Stark shift of singlet HSiCl at 100 kV/cm

Treat singlet HSiCl as a rigid rotor with principal axes a, b and c, ignoring nuclear spin. Its calculated dipole (B3LYP/def2-TZVPPD) is 1.1 D along the a axis and 0.18 D along the b axis. With no angular momentum about the field, a state is a function of the field's direction n = (x, y, z) in the frame (a, b, c). In GHz, with its rounded rotational constants, a coupling of 0.5034 per D·kV/cm and L = −i n×∇ on the unit sphere,

H = 226 L_x² + 7.227 L_y² + 7.003 L_z² − 55.4x − 9.1y.

Bound its lowest eigenvalue E, and how well 100 kV/cm orients the dipole. All claims are about this model, not about experiment.

Bounds, including derived ones and any figure marked "at least", are rounded outwards (lower ones down, upper ones up), and the field term's minimum is rounded down. Gaps and percentages come from the printed bounds.

The field term alone gives E ≥ −56.1425. To use the kinetic energy, take Barta's bound E ≥ min Hψ/ψ with ψ = exp(k·n). The linear part of this local energy is (14.23k_x − 55.4)x + (233.003k_y − 9.1)y, when k_z = 0, and the rest is −226(n×k)_x² − 7.227(n×k)_y² − 7.003(n×k)_z². Cancelling the linear part, with k ≈ (3.89, 0.0391, 0), proves E ≥ −109.9, worse than before. The better choice k = (1.7, 0.036, 0) has

Hψ/ψ ≈ −31.209x − 0.712y − 0.009x² + 0.857xy − 20.239y² − 21.179z².

Add 21.18(x² + y² + z² − 1), which is zero, and complete the squares:

21.17(x + 0.02024y − 0.7371)² + 0.9327(y − 0.04294)² + 0.001074z² − 32.683.

Done in exact fractions, this gives E ≥ −32.69.

From above, k = (1.95, 0.04, 0) has |⟨n⟩| = coth 2|k| − 1/(2|k|) = 0.744462, with |k| = 1.95041, and energy (0.744462/1.95041)(7.115·1.95² + 116.5015·0.04² − 55.4·1.95 − 9.1·0.04). Hence E ≤ −30.97.

For a convergent ladder, keep the spherical harmonics up to J, and within the rest replace the field term by its minimum, about −56.1425. That lowers H and leaves only shell J + 1 coupled; higher shells lie above 7.003(J + 2)(J + 3) − 56.1425. At J = 0 the coupled levels solve E = −55.4²/[3(−41.91 − E)] − 9.1²/[3(176.86 − E)], the rest of shell 1 lies at 177.08, and the bound is the least of all these.

J | lower | Ritz (upper) | gap/|E| | time
0 | −60 | 0 | 193% | 4 ms
1 | −41 | −25 | 51% | 5 ms
2 | −31.7 | −30.5 | 3.9% | 5 ms
3 | −31.100 | −31.066 | 0.11% | 6 ms
4 | −31.08937 | −31.08881 | 0.0018% | 7 ms
5 | −31.089242 | −31.089236 | 1.9×10⁻⁵% | 10 ms
6 | −31.089241 | −31.089240 | 3.2×10⁻⁶% | 10 ms

So the exponentials miss E by 5.1% from below and 0.38% from above, and the ladder passes them at J = 2 and J = 3. Second-order perturbation theory, −(55.4²/14.23 + 9.1²/233.003)/3 = −72.0, is too low by at least 40. Harmonic libration about the field, with quanta 28.04 and 38.17, gives half their sum less 56.1425, or −23.04, too high by at least 8.0. Taken alone, the dipole along a gives [−31.025, −31.024] and the dipole along b gives [−0.11849, −0.11848]; their sum is too low by at least 0.053.

E is concave in the field, and its slope against the relative field is −√(55.4² + 9.1²)⟨cos⟩, for the angle between dipole and field. At 99 and 101 kV/cm it is at least −30.67594 and −31.50328, against at most −31.08924 midway. So (−30.67594 + 31.08924)/0.01 ≤ √(55.4² + 9.1²)⟨cos⟩ ≤ (−31.08924 + 31.50328)/0.01, and for singlet HSiCl ⟨cos⟩ lies in [0.7361, 0.7375]. The last Ritz state has ⟨n⟩ = (0.744, 0.014, 0), uncertified, for a dipole along (0.987, 0.162, 0). The next eigenvalue of this H, 14.23 above E without a field, lies in [16.30969, 16.30970] by the last row's matrices, which is 47.3989 to 47.3990 above it.

Gaps and ratios use the printed bounds unless stated. Intermediate decimals and uncertified values are each rounded from full precision. The comparisons with E use the table's best bounds, which are tighter than the worked exponentials'.